Two coupled potential curves

(a) A particle on the line with two internal states has H = −d²/dx² + [[V₁, C], [C, V₂]] (ħ²/2m = 1), with V₁ = 4x², V₂ = x² − 4x + 2 and C = 3x. Enclose its lowest energy E₀.
(b) As in (a), with C = 5x.

Bounds are rounded outwards (lower ones down, upper ones up). Gaps and percentages come from the rounded numbers as printed.

(a) Each channel obeys −d²/dx² ≥ W′ − W² with a W of its own. So with Uᵢ = Vᵢ + Wᵢ′ − Wᵢ², H ≥ E if U₁ > E and (U₁ − E)(U₂ − E) ≥ C² everywhere.

Take W₁ = W₂ = 4x/5 − 3/2, and E = −13/4. Then
  U₁ − E = 84x²/25 + 12x/5 + 9/5 = (4/5)(x + 3/2)² + 64x²/25
  U₂ − E = 9x²/25 − 8x/5 + 19/5
  (U₁ − E)(U₂ − E) − C² = 756x⁴/625 − 564x³/125 + 72x²/125 + 156x/25 + 171/25 = (x − 5/2)²[(756/625)(x + 40/63)² + 16852/81375] + (1/775)(x + 44)²
so E₀ ≥ −13/4 = −3.25.

Take W₁ = x/2 − 1 and W₂ = 11x/12 − 2, and E = −3. Then
  U₁ − E = 15x²/4 + x + 5/2 = (1/10)(x + 5)² + 73x²/20
  U₂ − E = 23x²/144 − x/3 + 23/12
  (U₁ − E)(U₂ − E) − C² = 115x⁴/192 − 157x³/144 − 503x²/288 + 13x/12 + 115/24 = (x − 2)²[(115/192)(x + 376/345)² + 142541/397440] + (169/17280)(x + 94/13)²
so E₀ ≥ −3.

Upper bound. Put exp(−a(x − bᵢ)²/2) in channel i, with overlap exp(−a(b₁ − b₂)²/4). For a = 1, b₁ = 2 and b₂ = 9/4, the channels' energies are 1/2 + 2 + 16 = 37/2 and 1/2 + 1/2 − 31/16 = −15/16, and their coupling is 51e^(−1/64)/8. So E₀ ≤ 281/32 − √((311/32)² + 2601e^(−1/32)/64) < −2.7878.

So −3.0000 ≤ E₀ ≤ −2.7878, a gap of 20% of the height above the lower adiabatic curve's minimum (1.04). Numerically (uncertified) E₀ ≈ −2.79557. On the same scale the lower bounds −3.2500 and −3.0000 miss it by 44% and 20%, and the upper by 0.75%.

(b) Take W₁ = W₂ = 2x/3 − 5/3, and E = −49/8. Then
  U₁ − E = 32x²/9 + 20x/9 + 289/72 = (32/9)(x + 5/16)² + 11/3
  U₂ − E = 5x²/9 − 16x/9 + 433/72
  (U₁ − E)(U₂ − E) − C² = 160x⁴/81 − 412x³/81 − 1153x²/216 + 1009x/162 + 125137/5184 = (160/81)(x² − 103x/80 − 13/5)² + (224/135)(x − 1889/896)² + 12225/3584
so E₀ ≥ −49/8 = −6.125.

Take W₁ = 2x/5 − 1 and W₂ = 4x/5 − 2, and E = −6. Then
  U₁ − E = 96x²/25 + 4x/5 + 27/5 = (96/25)(x + 5/48)² + 643/120
  U₂ − E = 9x²/25 − 4x/5 + 24/5
  (U₁ − E)(U₂ − E) − C² = 864x⁴/625 − 348x³/125 − 658x²/125 − 12x/25 + 648/25 = (864/625)(x² − 145x/144 − 25/8)² + (7803/4600)(x − 46/17)² + 2398x²/8625
so E₀ ≥ −6.

For a = 1, b₁ = 9/4 and b₂ = 5/2, the channels' energies are 1/2 + 2 + 81/4 = 91/4 and 1/2 + 1/2 − 7/4 = −3/4, and their coupling is 95e^(−1/64)/8. So E₀ ≤ 11 − √((47/4)² + 9025e^(−1/32)/64) < −5.575.

So −6.000 ≤ E₀ ≤ −5.575, a gap of 39% of the height above the lower adiabatic curve's minimum (1.10). Numerically (uncertified) E₀ ≈ −5.5852. On the same scale the lower bounds −6.125 and −6.000 miss it by 49% and 38%, and the upper by 0.93%.